Certifying the spin gap of a 12-site piece of the triangular lattice in the Hubbard model

The sites, with one orbital each, lie on a triangular grid:

       1               2
 3   4   5   6   7   8   9
      10      11  12

The 17 nearest-neighbour bonds are 3–4–…–9, 11–12, 1–4, 1–5, 2–8, 2–9, 4–10, 5–10, 6–11, 7–11, 7–12 and 8–12. The Hamiltonian is H = −t Σ hᵢⱼ + U Σ nᵢ↑nᵢ↓, where hᵢⱼ = Σσ (c†ᵢσ cⱼσ + h.c.) hops along a bond. Here t = 1 and U = 2, so energies are in units of t.

For 10 electrons in this finite lattice model, E(S) is the lowest energy with total spin S. Which spin lies lowest, and by how much?

Bounds are rounded outwards (lower ones down, upper ones up). Gaps and ratios come from the rounded numbers.

The one-electron levels are −3.1770, −2.7236, −1.7761, −0.5436, −0.1053, 0, 0.6380, 1, 1.1233, 1.7236, 1.8407 and 2, so 10 free electrons close a shell below a gap of 0.1053. Site by site, the frontier orbitals are (0.25, −0.20, −0.61, −0.06, 0.09, −0.44, 0.01, 0.18, −0.20, 0.25, −0.15, 0.41) at −0.1053 and (0.71, 0, 0, 0, 0, 0, 0, 0, 0, −0.71, 0, 0) at 0. The table has the first four of the six possible spins.

S | multiplets | free electrons | E(S) ≤ (Lanczos vector)
0 | 169,884 | −16.65 | −13.158
1 | 283,140 | −16.55 | −13.300
2 | 141,570 | −15.36 | −12.559
3 | 30,030 | −12.59 | −10.607

The trial states suggest Δ = E(0) − E(1) ≈ 0.142, but a positive lower bound on Δ needs a lower bound on E(0) above −13.300. We minimize ⟨H⟩ over moments for which ⟨A†B⟩ is a positive semidefinite matrix, and verify the dual solution in interval arithmetic. The sector enters as ⟨A†Z⟩ = 0 for Z = Σnᵢ − 10 and the total Sᶻ − S and S⁺, which annihilate a multiplet's top state. Moments are averaged over the four permutations of the sites that preserve H. Rung 0 draws A and B from 1, cᵢσ, nᵢ, nᵢ↑nᵢ↓, cᵢ↑cᵢ↓ and the spins Sᵢ, and each later rung adds a family, all together with adjoints, spin-rotated images and i ↔ j.

rung | added | moments | seconds | E(0) ≥ | E(1) ≥ | Δ ≥ | Δ ≤
0 | – | 347 and 635 | 0.3 | −16.522 | −16.521 | −3.222 | 3.363
1 | nᵢ↓cᵢ↑ on the 12 sites | 486 and 913 | 0.5 | −14.016 | −13.833 | −0.716 | 0.675
2 | Sᶻᵢcⱼ↑ + S⁻ᵢcⱼ↓ on the 17 bonds | 1232 and 2486 | 7.5 | −13.551 | −13.467 | −0.251 | 0.309

No rung proves Δ > 0: the last leaves 0.393 between the bounds on E(0), which is 2.8 times the expected gap. The differences of each rung's two lower bounds, −0.183 and −0.084 from rung 1 on, are only estimates, and rungs 1 and 2 have the sign opposite to the trial states'.

Fixing Sᶻ = 0 alone could never prove this order, since the triplet has such a component too. At rung 1 the bound with no condition on the spin is −14.016, against −14.016 for S = 0.

Some uncertified moments at rung 2, beside the symmetry-averaged trial states', are:

moment | S = 0, optimum | S = 0, trial | S = 1, optimum | S = 1, trial
⟨Sᶻ₁⟩ | 0.000 | 0.000 | 0.286 | 0.310
⟨Sᶻ₂⟩ | 0.000 | 0.000 | 0.015 | 0.009
⟨Sᶻ₃⟩ | 0.000 | 0.000 | 0.281 | 0.321
⟨Sᶻ₄⟩ | 0.000 | 0.000 | −0.027 | −0.046
⟨Sᶻ₅⟩ | 0.000 | 0.000 | −0.010 | −0.025
⟨Sᶻ₆⟩ | 0.000 | 0.000 | 0.046 | 0.041
⟨Sᶻ₇⟩ | 0.000 | 0.000 | 0.000 | −0.007
⟨Sᶻ₈⟩ | 0.000 | 0.000 | 0.022 | 0.012
⟨h₁₄⟩ | 0.839 | 0.929 | 0.851 | 0.850
⟨h₁₅⟩ | 0.870 | 0.882 | 0.871 | 0.859
⟨h₂₈⟩ | 0.992 | 0.914 | 0.967 | 0.964
⟨h₂₉⟩ | 1.440 | 1.508 | 1.454 | 1.477
⟨h₃₄⟩ | 1.130 | 0.852 | 1.105 | 1.095
⟨h₄₅⟩ | 0.776 | 0.815 | 0.751 | 0.761
⟨h₅₆⟩ | 0.971 | 0.921 | 0.978 | 1.012
⟨h₆₇⟩ | 0.691 | 0.622 | 0.678 | 0.633
electrons per orbital at −0.5436 | 1.814 | 1.767 | 1.761 | 1.834
electrons per orbital at −0.1053 | 0.942 | 1.091 | 1.049 | 1.069
electrons per orbital at 0.0000 | 1.141 | 1.000 | 1.017 | 1.000
electrons per orbital at 0.6380 | 0.058 | 0.078 | 0.117 | 0.037

For other values of U the first rungs give these lower bounds on Δ.

U | E(1) ≤ | E(0) ≤ | difference | rung 1 | rung 2
−8 | −40.521 | −45.130 | −4.609 | −6.017 | −5.828
−2 | −21.104 | −22.070 | −0.966 | −1.528 | −1.376
1 | −14.766 | −14.666 | 0.100 | −0.331 | −0.118
4 | −11.190 | −11.072 | 0.118 | −1.336 | −0.484
8 | −9.022 | −8.963 | 0.059 | −1.799 | −0.671
16 | −7.417 | −7.390 | 0.027 | −1.903 | −0.720